Moment hierarchy for a compass-type model on an eight-coordinated trigonal net, K = (−1, −0.6)

Spins 1/2 with Pauli matrices σ = (X, Y, Z) sit on an infinite eight-coordinated trigonal net. Its 3D cell has three sites (A1 to A3), and A2(0,−1,1) is A2 shifted by (0,−1,1) cells. Each cell's twelve bonds form two symmetry classes:
class 1, K₁ = −1: x-bonds A1–A2, A1–A2(0,−1,1); y-bonds A1–A3(1,0,0), A1–A3(0,−1,0); z-bonds A2–A3, A2–A3(1,0,−1) (making a connected net)
class 2, K₂ = −0.6: x-bonds A1–A1(0,0,1), A2–A2(0,1,0); y-bonds A1–A1(1,0,0), A3–A3(0,1,0); z-bonds A2–A2(1,0,0), A3–A3(0,0,1) (making sheets)
H = Σ K σᵞᵢσᵞⱼ counts each bond once. Here γ is the bond's own axis. Bound the ground-state energy per site, e.

Bounds and proved ranges are rounded outwards (lower ends down, upper ends up). Gaps and percentages come from the printed numbers.

Let k₁, k₂ be the means of ⟨σᵞσᵞ⟩ over each class. Then e = −2k₁ − 1.2 k₂. A symmetry that permutes the bonds' axes permutes X, Y and Z with them, by a rotation that includes time reversal if the permutation is odd. Squares give a first bound. Products are symmetrized, so that anticommuting strings cancel, and a string outside H is bounded by ±1.
Call A1 site 0 and A2, A2(0,−1,1), A3(1,0,0), A3(0,−1,0), A1(0,0,1), A1(0,0,−1), A1(1,0,0), A1(−1,0,0) sites 1 to 8, with T₁ = X₀X₁+X₀X₂+Y₀Y₃+Y₀Y₄ and T₂ = X₀X₅+X₀X₆+Y₀Y₇+Y₀Y₈. For V = −4.5 + T₁ + 0.6 T₂,
  0 ≤ V² = 20.25 − 9T₁ − 5.4 T₂ + T₁² + 1.2 T₁T₂ + 0.36 T₂².
On average T₁ = 4k₁, T₂ = 4k₂, T₁² ≤ 8, T₁T₂ ≤ 8 and T₂² ≤ 8, so −36k₁ − 21.6 k₂ ≥ −40.73.
Multiplying by 1/18 gives e ≥ −2.2628.

Any state bounds e from above. These repeat a unit along the given cell vectors, perhaps with commuting or disjoint gates on top, so that interval arithmetic can evaluate them on the infinite lattice.
optimized unit | repeated by | e ≤
three unentangled spins | (1,0,0) (0,1,0) (0,0,1) | −1.6 + 10⁻⁶
three spins with 12 commuting gates exp(−iθSᶻSᶻ), one a bond, in local axes | (1,0,0) (0,1,0) (0,0,1) | −1.6604
one 15-site cluster | (1,1,0) (1,−1,−1) (0,1,−2) | −1.6326
one 15-site cluster joined by three 4-site and one 3-site gate | (1,0,1) (1,−1,−1) (0,2,−1) | −1.6495

The matrix ⟨P†Q⟩ over any list of operators is positive semidefinite in every state. A ground state averaged over symmetries keeps its energy, so entries can be equated under translations and 12 point operations, and many vanish or coincide by spin symmetries and time reversal. Optimizing over the remaining entries, or moments, is a semidefinite program, whose dual certificate is verified in interval arithmetic. The list is centred on A1, with 1 included, and reach is the sum of an operator's sites' distances from the centre, in bonds. For example, with A1, A2, A3(1,0,0), A1(0,0,1) as sites 0 to 3, the matrix's real part includes
P \ Q | X₀ | X₁ | X₃ | iZ₀Y₂
X₀ | 1 | k₁ | k₂ | k₁
X₁ | k₁ | 1 | ⟨X₁X₃⟩ | 0
X₃ | k₂ | ⟨X₁X₃⟩ | 1 | 0
iZ₀Y₂ | k₁ | 0 | 0 | 1

rung | operators added (how many) | moments | e ≥ | relative gap to −1.6604 | uncertified k₁, k₂ | seconds
1 | X, Y, Z to reach 1 (27); H's own bond strings to reach 1 (8) | 6 | −2.2628 | 36% | 0.71, 0.71 | <0.1
2 | X, Y, Z to reach 3 (363); H's own bond strings to reach 3 (64) | 272 | −2.0877 | 26% | 0.63, 0.69 | 0.1
3 | other Pauli strings on bonds to reach 1 (64) | 272 | −1.8245 | 9.9% | 0.58, 0.55 | 0.1
4 | products of spins two steps apart to reach 2 (540) | 876 | −1.7890 | 7.7% | 0.57, 0.54 | 0.6
5 | three-spin products to reach 2 (756) | 1353 | −1.7810 | 7.3% | 0.56, 0.55 | 1
6 | other Pauli strings on bonds to reach 5 (2112); three-spin products to reach 3 (2268) | 3303 | −1.7357 | 4.5% | 0.55, 0.53 | 10
Three-spin products live on connected triples.

Starting from rung 5's −1.7810, each group of operators is either dropped or extended by one shell, and the extensions' gains were used to choose rung 6:
operators | e ≥ if dropped | next reach (how many) | moments | e ≥ if extended
X, Y, Z | −1.8028 | not run | – | –
H's own bond strings | −1.7856 | 5 (264) | 3103 | −1.7713
other Pauli strings on bonds | −1.7919 | 3 (512) | 1551 | −1.7613
products of spins two steps apart | −1.8136 | not run | – | –
three-spin products | −1.7890 | 3 (2268) | 2213 | −1.7612
Dropping products of spins two steps apart costs most, 0.0326 or 27% of that rung's gap. Adding other Pauli strings on bonds gained 0.2632 at first, but only 0.0109 of that is lost by dropping them now.

Rung 6 raises the −2.2628 worked out above to −1.7357, with a separate certificate that isn't printed. So −1.7357 ≤ e ≤ −1.6604, which is 0.0604 to 0.1357 below the unentangled state's −1.6. Minimizing and maximizing a mean under rung 5 and e ≤ −1.6604 bounds it too.
symmetry-averaged mean | rung 6, uncertified | best trial state | proved range
k₁ | 0.550 | 0.527 | 0.472 to 0.601
k₂ | 0.530 | 0.505 | 0.382 to 0.597

At other values of K₂, rung 5 and a state with commuting gates, its repeating unit and angles chosen afresh for each row, give these bounds, beside the rung's uncertified means:
K₂ | e ≥ | e ≤ | relative gap | k₁ | k₂
−1.2 | −2.4510 | −2.2778 | 7.6% | 0.55 | 0.57
−1 | −2.2251 | −2.0700 | 7.5% | 0.55 | 0.56
−0.8 | −2.0014 | −1.8640 | 7.4% | 0.56 | 0.56
−0.4 | −1.5659 | −1.4605 | 7.2% | 0.57 | 0.53
−0.2 | −1.3640 | −1.2657 | 7.8% | 0.59 | 0.47
0.2 | −1.3640 | −1.2507 | 9.1% | 0.59 | −0.47